Ising model on the trillium lattice, with J₁, J₂, J₃, J₄ and h

The infinite trillium lattice has sites (2,1,−1), (0,0,0), (−1,2,1), (1,−1,2), repeated with periods (4,0,0), (0,4,0) and (0,0,4), with metric R² = x² + y² + z². Each site has a spin σ = ±1, and H = Σ J σᵢσⱼ − Σ h σᵢ, counting each pair once, with couplings labelled by symmetry class.

class | R² | example | pairs per site
1 | 6 | (2,1,−1) to (0,0,0) | 3
2 | 14 | (0,0,0) to (3,2,1) | 6
3 | 16 | (0,0,0) to (4,0,0) | 3
4 | 22 | (0,0,0) to (−3,3,2) | 3

Bound the ground-state energy per site, E₀, for (J₁, J₂, J₃, J₄, h) = (10, 11, −3, 6, 36), (5, −1, −1, 1, 14), (10, −2, 3, 1, 54), (4, 3, 2, 1, 1), (10, 3, 4, 2, 43) and (4, −1, −1, 1, 6).

With spatial averages M = ⟨σ⟩ and C = ⟨σᵢσⱼ⟩, the energy per site is E = 3J₁C₁ + 6J₂C₂ + 3J₃C₃ + 3J₄C₄ − hM. An inequality that holds in every state of a small cluster can be averaged over all the cluster's symmetry images. That makes it a linear constraint on these moments in any configuration, periodic or not. Below, a, b, c, … are the values on a cluster's sites, in order, and brackets give the classes of their pairs. Each step adds a constraint that the last optimum violates, and minimizes E again. The steps were picked from a wider search, with the final certificate known.

For (10, 11, −3, 6, 36), E = −36M + 30C₁ + 66C₂ − 9C₃ + 18C₄. Term by term, E ≥ −159 at the moments (M, C₁, C₂, C₃, C₄) = (1, −1, −1, 1, −1).
On the pair a (0,0,0), b (−3,3,2) [in class 4], L₁ = ⟨(1−a)(1−b)⟩ = 1 − 2M + C₄ ≥ 0. It was −2 at the last optimum; now linear programming gives E ≥ −123 at (1, −1, −1, 1, 1).
On (2,1,−1), (0,0,0) [in class 1], L₂ = ⟨(1−a)(1−b)⟩ = 1 − 2M + C₁ ≥ 0. It was −2, but (0, −1, −1, 1, −1) still reaches −123.
On the equilateral triangle a (1,3,−2), b (0,0,0), c (3,2,1) [all pairs in class 2], ⟨(a+b+c)²⟩ = 3 + 6C₂ ≥ 1, as the sum is odd, so L₃ = 1 + 3C₂ ≥ 0. It was −2; now E ≥ −79 at (0, −1, −1/3, 1, −1).
On (1,−1,−2), (0,0,0), (3,2,1) [ab in class 1; bc in 2; ac in 4], (a+b+c)² ≥ 1 gives L₄ = 1 + C₁ + C₂ + C₄ ≥ 0. It was −4/3; now E ≥ −59 at (1/3, −1/3, −1/3, 1, −1/3).
On the tetrahedron a (−2,1,−1), b (0,0,0), c (−1,2,1), d (1,−1,2) [ab, ac, bc, bd in 1; cd in 2; ad in 4], ⟨(a+b+c+d−1)²⟩ = 5 − 8M + 8C₁ + 2C₂ + 2C₄ ≥ 1, so L₅ = 2 − 4M + 4C₁ + C₂ + C₄ ≥ 0. It was −4/3; now E ≥ −51 at (1/5, −1/15, −1/3, 1, −3/5).
On (0,0,0), (4,0,0), (3,2,1) [bc in 1; ac in 2; ab in 3], (a−b+c)² ≥ 1 gives L₆ = 1 − C₁ + C₂ − C₃ ≥ 0. It was −4/15; now E ≥ −243/5 at (1/5, −1/15, −1/3, 11/15, −3/5).
The certificate is E + 243/5 = (12/5)L₁ + (69/5)L₃ + (39/5)L₄ + (39/5)L₅ + 9L₆, in which no term is negative. From above, a search of periodic cells suggests σ = −1 only where z ≡ 0, 1 mod 5 (20-site cell). Per cell 32 of 60, 80 of 120, 8 of 60 and 48 of 60 pairs are antiparallel, which matches the optimum, so E₀ = −243/5.
Relative to the ordering energy (a uniformly random configuration’s energy minus this one’s), 243/5, the gap went 227%, 153%, 153%, 63%, 21%, 4.9%, 0, and dropping one constraint reopens it to 4.9% (L₁), 57% (L₃), 9.1% (L₄), 21% (L₅) or 4.9% (L₆). For general couplings the multipliers are (12J₃ + 12J₄ + 3h − 12J₁)/10 on L₁, (20J₂ + 14J₃ + h − 4J₁ − 6J₄)/10 on L₃, (3J₁ − 3J₃ + 12J₄ − 2h)/5 on L₄, (6J₁ − 6J₃ − 6J₄ + h)/10 on L₅ and −3J₃ on L₆. Varying h alone, the proof holds for 28 ≤ h ≤ 111/2. Below 28 the structure is beaten by σ = −1 only where x ≡ 0 mod 2 (4-site cell), with moments (0, −1/3, −1/3, 1, −1/3).

For (5, −1, −1, 1, 14), E = −14M + 15C₁ − 6C₂ − 3C₃ + 3C₄. With L₁ to L₆, E ≥ −21 at (0, −1, 1, 1, 1).
On the sites of L₆, (b+c−a)² ≥ 1 gives L₇ = 1 + C₁ − C₂ − C₃ ≥ 0. It was −2; now E ≥ −47/3 at (1/3, −1/3, 1, −1/3, −1/3).
On (0,0,0), (3,2,1), (1,3,2) [bc in 1; ab, ac in 2], (b+c−a)² ≥ 1 gives L₈ = 1 + C₁ − 2C₂ ≥ 0. It was −4/3; now E ≥ −87/7 at (3/7, −1/7, 3/7, 3/7, −1/7).
On a (0,0,0), b (4,0,0), c (3,2,1), d (1,−1,2), e (1,3,2) [ad, bc, ce in 1; ac, ae, bd, cd in 2; ab, de in 3; be in 4], ⟨(b+c+e−a−d)²⟩ = 5 + 6C₁ − 8C₂ − 4C₃ + 2C₄ ≥ 1, so L₉ = 2 + 3C₁ − 4C₂ − 2C₃ + C₄ ≥ 0. It was −8/7; now E ≥ −75/7 at (3/7, −1/7, 3/7, −1/7, −1/7).
On a (1,−1,−2), b (2,1,−1), c (0,0,0), d (4,0,0), e (3,2,1) [ab, ac, bc, bd, be, de in 1; ad, ce in 2; cd in 3; ae in 4], ⟨(a+b+c+d+e−2)²⟩ = 9 − 20M + 12C₁ + 4C₂ + 2C₃ + 2C₄ ≥ 1, so L₁₀ = 4 − 10M + 6C₁ + 2C₂ + C₃ + C₄ ≥ 0. It was −4/7; now E ≥ −53/5 at (1/5, −3/5, 1/5, 1/5, 1).
On (−2,1,−1), (0,0,0), (−1,2,1) [all pairs in class 1], (a+b+c)² ≥ 1 gives L₁₁ = 1 + 3C₁ ≥ 0. It was −4/5; now E ≥ −31/3 at (1/3, −1/3, 1/3, 1/9, 5/9).
The certificate is E + 31/3 = 2L₂ + 2L₉ + L₁₀ + (1/3)L₁₁. Take σ = −1 only where z ≡ 0 mod 3 (12-site cell). Per cell 24 of 36, 32 of 72, 8 of 36 and 8 of 36 pairs are antiparallel, and the moments are (1/3, −1/3, 1/9, 5/9, 5/9), so E₀ = −31/3.
Relative to the ordering energy, 31/3, the gap went 103%, 52%, 20%, 3.7%, 2.6%, 0, and dropping one constraint reopens it to 2.6% (L₂), 20% (L₉), 3.7% (L₁₀) or 2.6% (L₁₁). The simpler choice of σ = −1 only where x ≡ 1 mod 4 (4-site cell) has moments (1/2, 0, 0, 1, 0), so the certificate's nonzero term is L₁₁ = 1, and it lies (1/3)·1 = 1/3 above the lower bound.

For (10, −2, 3, 1, 54), E = −54M + 30C₁ − 12C₂ + 9C₃ + 3C₄. With L₁ to L₁₁, E ≥ −42 at (1, 1, 1, −1, 1).
On (0,0,0), (4,0,0), (2,1,3) [ac, bc in 2; ab in 3], (a+b−c)² ≥ 1 gives L₁₂ = 1 − 2C₂ + C₃ ≥ 0. It was −2; now E ≥ −33 at (1/2, 0, 1/2, 0, 0).
On the tetrahedron a (0,0,0), b (3,2,1), c (1,3,2), d (2,1,3) [bc, bd, cd in 1; ab, ac, ad in 2], ⟨(b+c+d−a−1)²⟩ = 5 − 4M + 6C₁ − 6C₂ ≥ 1, so L₁₃ = 2 − 2M + 3C₁ − 3C₂ ≥ 0. It was −1/2; now E ≥ −228/7 at (4/7, 1/7, 3/7, −1/7, 1/7).
On (0,0,0), (4,0,0) [in class 3], L₁₄ = ⟨(1−a)(1−b)⟩ = 1 − 2M + C₃ ≥ 0. It was −2/7; now E ≥ −396/13 at (7/13, 1/13, 5/13, 1/13, 1/13).
On a (1,−1,−2), b (1,3,−2), c (2,1,−1), d (0,0,0), e (4,0,0), f (3,2,1) [ac, ad, bc, cd, ce, cf, ef in 1; ae, bd, bf, df in 2; ab, de in 3; af, be in 4], ⟨(a+b+c+d+e+f−3)²⟩ = 15 − 36M + 14C₁ + 8C₂ + 4C₃ + 4C₄ ≥ 1, so L₁₅ = 7 − 18M + 7C₁ + 4C₂ + 2C₃ + 2C₄ ≥ 0. It was −4/13; now E ≥ −30 at (4/7, 1/7, 3/7, 1/7, 1/7).
The certificate is E + 30 = (3/2)L₂ + 6L₁₃ + 6L₁₄ + (3/2)L₁₅. Take σ = −1 only where 2x + 2y + z ≡ 0, 1, 11 mod 12 (12-site cell). Per cell 18 of 36, 24 of 72, 18 of 36 and 12 of 36 pairs are antiparallel, and the moments are (1/2, 0, 1/3, 0, 1/3), so E₀ = −30.
Relative to the ordering energy, 30, the gap went 40%, 10%, 8.6%, 1.5%, 0, and dropping one constraint reopens it to 1.8% (L₂), 10% (L₁₃), 6.7% (L₁₄) or 1.5% (L₁₅). The simpler choice of σ = −1 only where y − z ≡ 0, 6 mod 8 (8-site cell) has moments (1/2, 0, 1/3, 1/3, 0), so the certificate's nonzero term is L₁₄ = 1/3, and it lies 6·(1/3) = 2 above the lower bound.

For (4, 3, 2, 1, 1), E = −M + 12C₁ + 18C₂ + 6C₃ + 3C₄. With L₁ to L₁₅, E ≥ −17 at (0, −1/3, −1/3, −1, −1/3).
On a (1,−1,−2), b (1,3,−2), c (0,0,0), d (4,0,0), e (3,2,1) [ac, de in 1; ad, bc, be, ce in 2; ab, cd in 3; ae, bd in 4], ⟨(a+b+c+d+e)²⟩ = 5 + 4C₁ + 8C₂ + 4C₃ + 4C₄ ≥ 1, so L₁₆ = 1 + C₁ + 2C₂ + C₃ + C₄ ≥ 0. It was −4/3; now E ≥ −13 at (0, −1/3, −1/3, −1, 1).
On a (2,1,−1), b (0,0,0), c (4,0,0), d (3,−2,1), e (3,2,1), f (1,−1,2), g (2,1,3) [ab, ac, ae, bf, cd, ce, df, eg, fg in 1; ad, af, bd, be, bg, cf, cg, dg, ef in 2; ag, bc, de in 3], ⟨(a+b+c+d+e+f+g)²⟩ = 7 + 18C₁ + 18C₂ + 6C₃ ≥ 1, so L₁₇ = 1 + 3C₁ + 3C₂ + C₃ ≥ 0. It was −2; now E ≥ −117/16 at (5/16, 1/8, −1/3, −3/8, −1/12).
On a (3,2,−3), b (1,−1,−2), c (1,3,−2), d (0,0,0), e (4,0,0), f (3,2,1) [ac, bd, ef in 1; ab, ae, be, cd, cf, df in 2; af, bc, de in 3; ad, bf, ce in 4], ⟨(a+b+c+d+e+f−1)²⟩ = 7 − 12M + 6C₁ + 12C₂ + 6C₃ + 6C₄ ≥ 1, so L₁₈ = 1 − 2M + C₁ + 2C₂ + C₃ + C₄ ≥ 0. It was −5/8; now E ≥ −7 at (0, −1/9, −1/3, 1/3, −5/9).
The certificate is E + 7 = L₃ + (5/2)L₁₆ + 3L₁₇ + (1/2)L₁₈. Take σ = −1 only at (2,1,−5), (1,3,−2), (2,1,−1), (0,0,0), (−5,−2,1), (3,6,1), (3,10,1), (1,−9,2), (1,−1,2), (2,1,3), (0,0,4), (0,0,8), with periods (4,0,4), (0,4,4), (8,8,−8) (24-site cell). Per cell 36 of 72, 96 of 144, 36 of 72 and 48 of 72 pairs are antiparallel, and the moments are (0, 0, −1/3, 0, −1/3), so E₀ = −7.
Relative to the ordering energy, 7, the gap went 143%, 86%, 4.5%, 0, and dropping one constraint reopens it to 29% (L₃), 48% (L₁₆), 86% (L₁₇) or 4.5% (L₁₈). The simpler choice of σ = −1 only at (2,1,−5), (1,3,−2), (0,0,0), (0,4,0), (−1,−2,1), (−1,2,1), (3,6,1), (1,−1,2), with periods (4,0,4), (0,4,4), (4,4,−8) (16-site cell) has moments (0, 0, −1/4, −1/4, −1/12), so the certificate's nonzero terms are L₃ = 1/4, L₁₆ = 1/6 and L₁₈ = 1/6, and it lies 1/4 + (5/2)·(1/6) + (1/2)·(1/6) = 3/4 above the lower bound.

For (10, 3, 4, 2, 43), E = −43M + 30C₁ + 18C₂ + 12C₃ + 6C₄. With L₁ to L₁₈, E ≥ −1065/49 at (9/49, −15/49, 9/49, −31/49, −3/49).
On the tetrahedron a (2,1,−1), b (0,0,0), c (4,0,0), d (3,2,1) [ab, ac, ad, cd in 1; bd in 2; bc in 3], ⟨(a+b+c+d−1)²⟩ = 5 − 8M + 8C₁ + 2C₂ + 2C₃ ≥ 1, so L₁₉ = 2 − 4M + 4C₁ + C₂ + C₃ ≥ 0. It was −20/49; now E ≥ −879/43 at (15/43, −1/43, −9/43, −13/43, 19/43).
On a (2,1,−1), b (0,0,0), c (4,0,0), d (3,−2,1), e (3,2,1), f (2,1,3) [ab, ac, ae, cd, ce, ef in 1; ad, bd, be, bf, cf, df in 2; af, bc, de in 3], ⟨(a+b+c+d+e+f−1)²⟩ = 7 − 12M + 12C₁ + 12C₂ + 6C₃ ≥ 1, so L₂₀ = 1 − 2M + 2C₁ + 2C₂ + C₃ ≥ 0. It was −20/43; now E ≥ −20 at (2/7, −1/7, 1/7, −3/7, −1/7).
On a (1,−1,−2), b (−2,1,−1), c (2,1,−1), d (0,0,0), e (−1,−2,1), f (−1,2,1), g (1,−1,2) [ac, ad, bd, bf, cd, de, df, dg, eg in 1; ab, ae, be, cf, cg, fg in 2; ag, bc, ef in 3; af, bg, ce in 4], ⟨(a+b+c+d+e+f+g−2)²⟩ = 11 − 28M + 18C₁ + 12C₂ + 6C₃ + 6C₄ ≥ 1, so L₂₁ = 5 − 14M + 9C₁ + 6C₂ + 3C₃ + 3C₄ ≥ 0. It was −8/7; now E ≥ −89/5 at (1/5, −1/5, 1/5, −3/5, 1/15).
On a (1,3,−2), b (2,1,−1), c (0,0,0), d (4,0,0), e (1,3,2) [ab, bc, bd in 1; ac, be, ce in 2; ae, cd in 3; ad, de in 4], ⟨(b+c+d−a−e)²⟩ = 5 + 2C₁ − 6C₂ + 4C₃ − 4C₄ ≥ 1, so L₂₂ = 2 + C₁ − 3C₂ + 2C₃ − 2C₄ ≥ 0. It was −2/15; now E ≥ −71/4 at (1/4, −1/6, 1/6, −1/2, 1/6).
The certificate is E + 71/4 = (17/16)L₁₄ + (5/4)L₁₉ + (35/16)L₂₀ + (9/4)L₂₁ + (3/8)L₂₂. Take σ = −1 only at (2,1,−5), (1,3,−2), (0,0,0), (0,12,0), (−5,−2,1), (3,2,1), (1,−9,2), (1,−1,2), (−2,1,3), with periods (4,0,4), (0,4,4), (8,8,−8) (24-site cell). Per cell 42 of 72, 60 of 144, 54 of 72 and 30 of 72 pairs are antiparallel, which matches the optimum, so E₀ = −71/4.
Relative to the ordering energy, 71/4, the gap went 22%, 15%, 13%, 0.28%, 0, and dropping one constraint reopens it to 1.1% (L₁₄), 1.0% (L₁₉), 5.4% (L₂₀), 13% (L₂₁) or 0.28% (L₂₂). As C₄ = 1/6 − (41/24)L₁₄ − (11/6)L₁₉ − (11/24)L₂₀ + (5/6)L₂₁ + (3/4)L₂₂, any configuration within ε of E₀ has 1/6 − (82/51)ε ≤ C₄ ≤ 1/6 + 2ε.

For (4, −1, −1, 1, 6), E = −6M + 12C₁ − 6C₂ − 3C₃ + 3C₄. With L₁ to L₂₂, E ≥ −48/7 at (1/7, −1/3, 5/21, −1/7, −1/3).
On the sites of L₂₁, ⟨(a+b+c+3d+e+f+g−2)²⟩ = 19 − 36M + 42C₁ + 12C₂ + 6C₃ + 6C₄ ≥ 1, so L₂₃ = 3 − 6M + 7C₁ + 2C₂ + C₃ + C₄ ≥ 0. It was −4/21; now E ≥ −27/4 at (1/4, −1/4, 1/4, 0, −1/4).
The certificate is E + 27/4 = (3/8)L₅ + (15/8)L₉ + (1/8)L₁₃ + (1/16)L₂₁ + (9/16)L₂₃. Take σ = −1 only at (2,1,−1), (0,0,0), (3,−2,1), (1,3,2), (−2,1,3), (2,1,3), with periods (4,4,4), (4,−4,4), (−4,4,4) (16-site cell). Per cell 30 of 48, 36 of 96, 24 of 48 and 30 of 48 pairs are antiparallel, which matches the optimum, so E₀ = −27/4.
Relative to the ordering energy, 27/4, the gap went 1.6%, 0, and dropping one constraint reopens it to 0.28% (L₅), 48% (L₉), 0.28% (L₁₃), 0.48% (L₂₁) or 1.6% (L₂₃). As C₄ = −1/4 − (19/8)L₅ + (9/8)L₉ − (19/24)L₁₃ + (29/48)L₂₁ + (7/16)L₂₃, any configuration within ε of E₀ has −1/4 − (19/3)ε ≤ C₄ ≤ −1/4 + (29/3)ε.

The searches whose results were kept took 1 s.